XY chain of six spins with a staggered mode

With Pauli matrices X, Y, Z, and no cut-off on the quanta, whose energy is the unit,
H = h + a†a + gV(a + a†), g = 0.3,
h = 0.5(Z₁ + Z₂ + Z₃ + Z₄ + Z₅ + Z₆) + 0.5(X₁X₂ + Y₁Y₂ + X₂X₃ + Y₂Y₃ + X₃X₄ + Y₃Y₄ + X₄X₅ + Y₄Y₅ + X₅X₆ + Y₅Y₆),
V = Z₁ − Z₂ + Z₃ − Z₄ + Z₅ − Z₆.
Enclose the lowest energy E.

Bounds are rounded outwards (lower ones down, upper ones up). Gaps come from the printed numbers.

h has the lowest level −4.0489. With |A|² = A†A, dropping |a + gV|² leaves h − 0.09V² ≥ −5.024, where
V² = 6 − 2(Z₁Z₂ − Z₁Z₃ + Z₁Z₄ − Z₁Z₅ + Z₁Z₆ + Z₂Z₃ − Z₂Z₄ + Z₂Z₅ − Z₂Z₆ + Z₃Z₄ − Z₃Z₅ + Z₃Z₆ + Z₄Z₅ − Z₄Z₆ + Z₅Z₆).
The bound ignores the commutators
C = [h, V] = 2i(X₁Y₂ − Y₁X₂ − X₂Y₃ + Y₂X₃ + X₃Y₄ − Y₃X₄ − X₄Y₅ + Y₄X₅ + X₅Y₆ − Y₅X₆),
D = [V, C] = −8(X₁X₂ + Y₁Y₂ + X₂X₃ + Y₂Y₃ + X₃X₄ + Y₃Y₄ + X₄X₅ + Y₄Y₅ + X₅X₆ + Y₅Y₆),
C†C = 40 − 8(Z₁Z₂ − X₁X₃ − Y₁Y₃ + Z₂Z₃ − X₂X₄ − Y₂Y₄ + Z₃Z₄ − X₃X₅ − Y₃Y₅ + Z₄Z₅ − X₄X₆ − Y₄Y₆ + Z₅Z₆) + 8(X₁Y₂X₃Y₄ − X₁Y₂Y₃X₄ − Y₁X₂X₃Y₄ + Y₁X₂Y₃X₄ − X₁Y₂X₄Y₅ + X₁Y₂Y₄X₅ + Y₁X₂X₄Y₅ − Y₁X₂Y₄X₅ + X₁Y₂X₅Y₆ − X₁Y₂Y₅X₆ − Y₁X₂X₅Y₆ + Y₁X₂Y₅X₆ + X₂Y₃X₄Y₅ − X₂Y₃Y₄X₅ − Y₂X₃X₄Y₅ + Y₂X₃Y₄X₅ − X₂Y₃X₅Y₆ + X₂Y₃Y₅X₆ + Y₂X₃X₅Y₆ − Y₂X₃Y₅X₆ + X₃Y₄X₅Y₆ − X₃Y₄Y₅X₆ − Y₃X₄X₅Y₆ + Y₃X₄Y₅X₆).

Eigenstates have ⟨[H, Va]⟩ = ⟨(C − V)a − gV²⟩ = 0. Adding cg times this and its adjoint turns the square into |a + g(1 − c)V − gcC|², and leaves h − g²[(1 + c²)V² − c(1 − c)D + c²C†C]. Its lowest level, a lower bound on E for any c, is at least −4.713 at c = 0.1, −4.647 at 0.15, −4.643 at 0.2, −4.715 at 0.25 and −5.044 at 0.3 (near the best of eleven values tried, 20 ms in all). For c = 0.2 the operator is
h − 0.0936V² + 0.0144D − 0.0036C†C.

The adiabatic bound works with the coordinate q = (a + a†)/2 instead. The zero-point energy of an oscillator of frequency κ gives a†a ≥ (1 − κ²)q² − (1 − κ)/2, and what is left can be minimized at each q. The lowest level of h + 0.6qV is concave in q, so it lies above its chords, and its slope is at most 3.6 in size. At q = 0, ±0.4, …, ±2.4 it is at least −4.049, −4.201, −4.674, −5.719, −6.894, −8.147, −9.45. With κ = 0.1 the worst piece is −2.194 − 2.9375q + 0.99q² − 0.45, at q ≈ 1.484, so E ≥ −4.824. A finer and wider grid gives −4.814 at κ = 0.1, and a coherent state at q = 1.5 gives E ≤ −4.340.

Ritz gives −4.227 with 1 quantum, −4.269 with 2, −4.308 with 4 and −4.4256 with 8. From below, E ≥ x if every 64×64 pivot Fₙ = h + n − x − (n + 1)g²VFₙ₊₁⁻¹V is positive, where a completed square shows Fₙ ≥ n/2 for large n. With that and Ritz at 25 quanta, E is in [−4.4294596, −4.4294595] (0.2 s). Relative to the shift from h's level (≈ 0.381) the gaps are 156% (square), 56% (commutator) and 101% (adiabatic).

uncertified means | h | V² | D | C†C
lowest level at c = 0 | −2.99 | 22.60 | 47.83 | 51.85
at c = 0.2 | −2.63 | 25.96 | 42.11 | 51.98
Ritz state, with ⟨a†a⟩ ≈ 1.9 | −2.28 | 26.54 | 36.47 | 79.26

As g varies, with the lower bounds on the left:
g | square | commutator (c) | adiabatic (κ) | E | coherent state
0.075 | −4.095 | −4.070 (0.2) | −4.069 (0.96) | [−4.061, −4.060] | −4.048
0.15 | −4.235 | −4.133 (0.2) | −4.139 (0.82) | [−4.097, −4.096] | −4.048
0.225 | −4.481 | −4.245 (0.2) | −4.275 (0.55) | [−4.166, −4.165] | −4.048
0.3 | −5.024 | −4.643 (0.2) | −4.814 (0.1) | [−4.430, −4.429] | −4.340
0.45 | −8.164 | −7.910 (0.1) | −8.292 (0.05) | [−7.817, −7.816] | −7.799
0.6 | −13.436 | −13.298 (0.05) | −13.749 (0) | [−13.254, −13.253] | −13.244